Weighted clusters for the spin-1/2 ring-exchange model on the doubled diamond lattice, J = (1, 1), K = −0.2

Spins 1/2 sit on the infinite doubled diamond lattice (two copies, or layers, joined site by site). Its 3D cell has four sites (A1 to A4), and A4(1,0,0) is A4 shifted by (1,0,0) cells. Each cell's ten bonds form two symmetry classes:
class 1, J₁ = 1: A1–A4, A1–A4(1,0,0), A1–A4(0,1,0), A1–A4(0,0,−1), A2–A3, A2–A3(1,0,0), A2–A3(0,1,0), A2–A3(0,0,−1) (in a layer, making separate nets)
class 2, J₂ = 1: A1–A2, A3–A4 (rungs, making dimers)
H = Σ J Sᵢ·Sⱼ + K Σ R counts each bond once, with K = −0.2 and ħ = 1. Each cell has a term R on the rings A1–A2–A3(0,0,−1)–A4(0,0,−1), A1–A2–A3–A4, A1–A2–A3(0,1,0)–A4(0,1,0) and A1–A2–A3(1,0,0)–A4(1,0,0). It is the cyclic permutation of the four spins plus its inverse. Bound the ground-state energy per site, e.

Bounds are rounded outwards (lower ones down, upper ones up). Gaps and percentages come from the printed numbers.

Let c₁, c₂ be the means of ⟨S·S⟩ over each class and r that of ⟨R⟩ over the rings. Then e = 2c₁ + 0.5 c₂ − 0.2 r. One bond has S·S = −3/4, 1/4 at total spin 0, 1, with levels −0.75, 0.25. R lies between −2 and 2. Term by term, e ≥ −(5/2) × 0.75 − 0.4 = −2.2750.

Any state bounds e from above. These repeat a unit along the given cell vectors, perhaps with commuting or disjoint gates on top, so that interval arithmetic can evaluate them on the infinite lattice.
optimized unit | repeated by | e ≤
four unentangled spins | (1,0,0) (0,1,0) (0,0,1) | −0.625 + 10⁻⁶
one 16-site cluster | (1,1,1) (1,0,2) (1,−1,−1) | −0.7735
one 16-site cluster joined by four 4-site gates | (1,0,0) (1,−2,0) (0,1,2) | −0.8220

For Anderson's cluster bound, spread one cell's total couplings, 8 for c₁, 2 for c₂ and −0.8 for r, over the matching terms in a cluster, to make an operator W. Averaged over its symmetry copies, ⟨W⟩ = 4e in the ground state, so e ≥ λ/4 for its lowest eigenvalue λ. The weights can be tuned, and other terms added with weights that cancel over equivalent places, since neither changes that average. These are six of 24 clusters tried with tuned weights, each the best trade-off of bound and simplicity in its size range, except IV, picked as a weaker contrast:
I, a square: A1, A2, A3, A4
II, A1 with its five neighbours and one further site: A1, A4, A2, A3, A4(1,0,0), A4(0,1,0), A4(0,0,−1)
III, a class-2 bond with its eight neighbours: A1, A2, A3, A4, A3(1,0,0), A3(0,1,0), A3(0,0,−1), A4(1,0,0), A4(0,1,0), A4(0,0,−1)
IV, a class-1 hexagon with six of its 18 neighbours: A1, A4, A1(−1,0,0), A4(−1,1,0), A1(−1,1,0), A4(0,1,0), A2, A3, A2(−1,0,0), A3(0,1,0), A2(−1,1,0), A3(−1,1,0)
V, A1 with its five neighbours and seven further sites: A1, A4, A2, A3, A4(1,0,0), A4(0,1,0), A4(0,0,−1), A3(1,0,0), A3(0,1,0), A3(0,0,−1), A1(−1,0,0), A1(0,−1,0), A1(0,0,1)
VI, a square with its twelve neighbours: A1, A2, A3, A4, A1(−1,0,0), A1(0,−1,0), A1(0,0,1), A2(−1,0,0), A2(0,−1,0), A2(0,0,1), A3(1,0,0), A3(0,1,0), A3(0,0,−1), A4(1,0,0), A4(0,1,0), A4(0,0,−1)

The table has certified lower bounds on e, with the number of free weights in brackets. The gap is from a row's best bound to the best trial state's energy, relative to 0.7720, that state's depth below the infinite-temperature energy −0.05.
cluster | sites | bonds by class | equal weights | tuned weights | added pair terms | added four-site terms | gap | seconds
I | 4 | 2+2 | −1.8385 | none free | none free | none free | 132% | <0.1
II | 7 | 5+2 | −1.2054 | −1.0305 (3) | −0.9866 (6) | −0.9684 (13) | 19% | 0.2
III | 10 | 8+5 | −1.0560 | −0.9668 (1) | none free | none free | 19% | 0.8
IV | 12 | 12+6 | −1.1622 | none free | none free | none free | 44% | 0.2
V | 13 | 11+5 | −1.0372 | −0.9559 (7) | −0.9333 (19) | not run | 14% | 3
VI | 16 | 14+8 | −1.0507 | −0.9412 (3) | −0.9331 (6) | not run | 14% | 18
On VI, tuned weights close 48% of the gap from −1.0507 and added pair terms 3.5%. The 10 sites of III beat the 12 of IV by 0.1954.

Number the sites of VI from 1 to 16. Each row's terms share its weight evenly.
for | terms | equal weight | mean in a ground state of that W | tuned weight
c₁ | 1–4, 2–3 | 8/7 | −0.130 | 2.54
c₁ | 1–14, 1–15, 1–16, 2–11, 2–12, 2–13, 3–8, 3–9, 3–10, 4–5, 4–6, 4–7 | 48/7 | −0.325 | 5.46
c₂ | 1–2, 3–4 | 0.5 | −0.371 | 2.66
c₂ | 5–8, 6–9, 7–10, 11–14, 12–15, 13–16 | 1.5 | −0.606 | −0.66
r | 1–2–3–4 | −4/35 | 0.327 | −0.06
r | 1–2–11–14, 1–2–12–15, 1–2–13–16, 5–8–3–4, 6–9–3–4, 7–10–3–4 | −24/35 | 1.016 | −0.74
Equal weights let c₁ be −0.325 on 1–14 but −0.130 on the equivalent 1–4. Tuning gives these two terms the weights 0.46 and 1.3, and both means become −0.290 in a mixture of the tuned W's lowest states. For total Sᶻ = 0, 1, 2, 3, 4, W's lowest levels are −3.7647, −3.7306, −3.6630, −3.5501, −3.3834, and no other sector goes below the least of them. With these rounded weights, interval Cholesky factorization proves W ≥ −3.7647, so e ≥ −0.9412.

That optimum still tells apart operators that the lattice makes equivalent. Added terms equalize the set below, the best of up to four tried, using one of the three further free weights.
added terms | mean beforehand | weight
S·S on 1–5, 1–6, 1–7, 2–8, 2–9, 2–10, 3–11, 3–12, 3–13, 4–14, 4–15, 4–16 | 0.178 | −1.4
S·S on 5–6, 5–7, 6–7, 8–9, 8–10, 9–10, 11–12, 11–13, 12–13, 14–15, 14–16, 15–16 | 0.217 | 1.4
The six earlier weights are now 2, 6, 2.7, −0.7, −0.2, −0.6. With this rounding, W ≥ −3.7331, so e ≥ −0.9333, a gain of 0.0079. The table's −0.9331 comes from a separate certificate, with all six free weights tuned to seven decimals.

The best lower bound is the table's entry for VI with added pair terms, whose certificate isn't printed. So −0.9331 ≤ e ≤ −0.8220, which is 0.1970 to 0.3081 below the unentangled state's −0.625. Diagonalizing 20 sites with periods (1,0,2) (1,−1,−1) (0,2,1) gives an uncertified −0.9182.
uncertified mean | optimum of cluster VI | best trial state | difference × coefficient in e
c₁ | −0.2818 | −0.2473 | 0.0690
c₂ | −0.4457 | −0.4548 | −0.0046
r | 0.7325 | 0.4998 | 0.0465
The last column adds up to 0.1109, which differs from cluster VI's gap of 0.1111 owing to rounding.

Retuning cluster V, without added terms, at other values of K gives these bounds, beside its uncertified means:
K | e ≥ | c₁ | c₂ | r
−0.8 | −1.6139 | −0.13 | −0.58 | 1.33
−0.6 | −1.3541 | −0.15 | −0.58 | 1.26
−0.4 | −1.1286 | −0.23 | −0.54 | 0.98
0 | −0.8549 | −0.35 | −0.32 | 0.23
0.2 | −0.8775 | −0.33 | −0.25 | −0.46
0.6 | −1.2630 | −0.14 | −0.24 | −1.45
Used as a trial state at another K, the original ground state has energy e + (r)(K + 0.2), which can't be below that row's bound. Since e ≤ −0.8220, K = 0.2 gives r ≥ (−0.8775 + 0.8220)/0.4 ≥ −0.139 and K = −0.8 gives r ≤ (−1.6139 + 0.8220)/(−0.6) ≤ 1.320.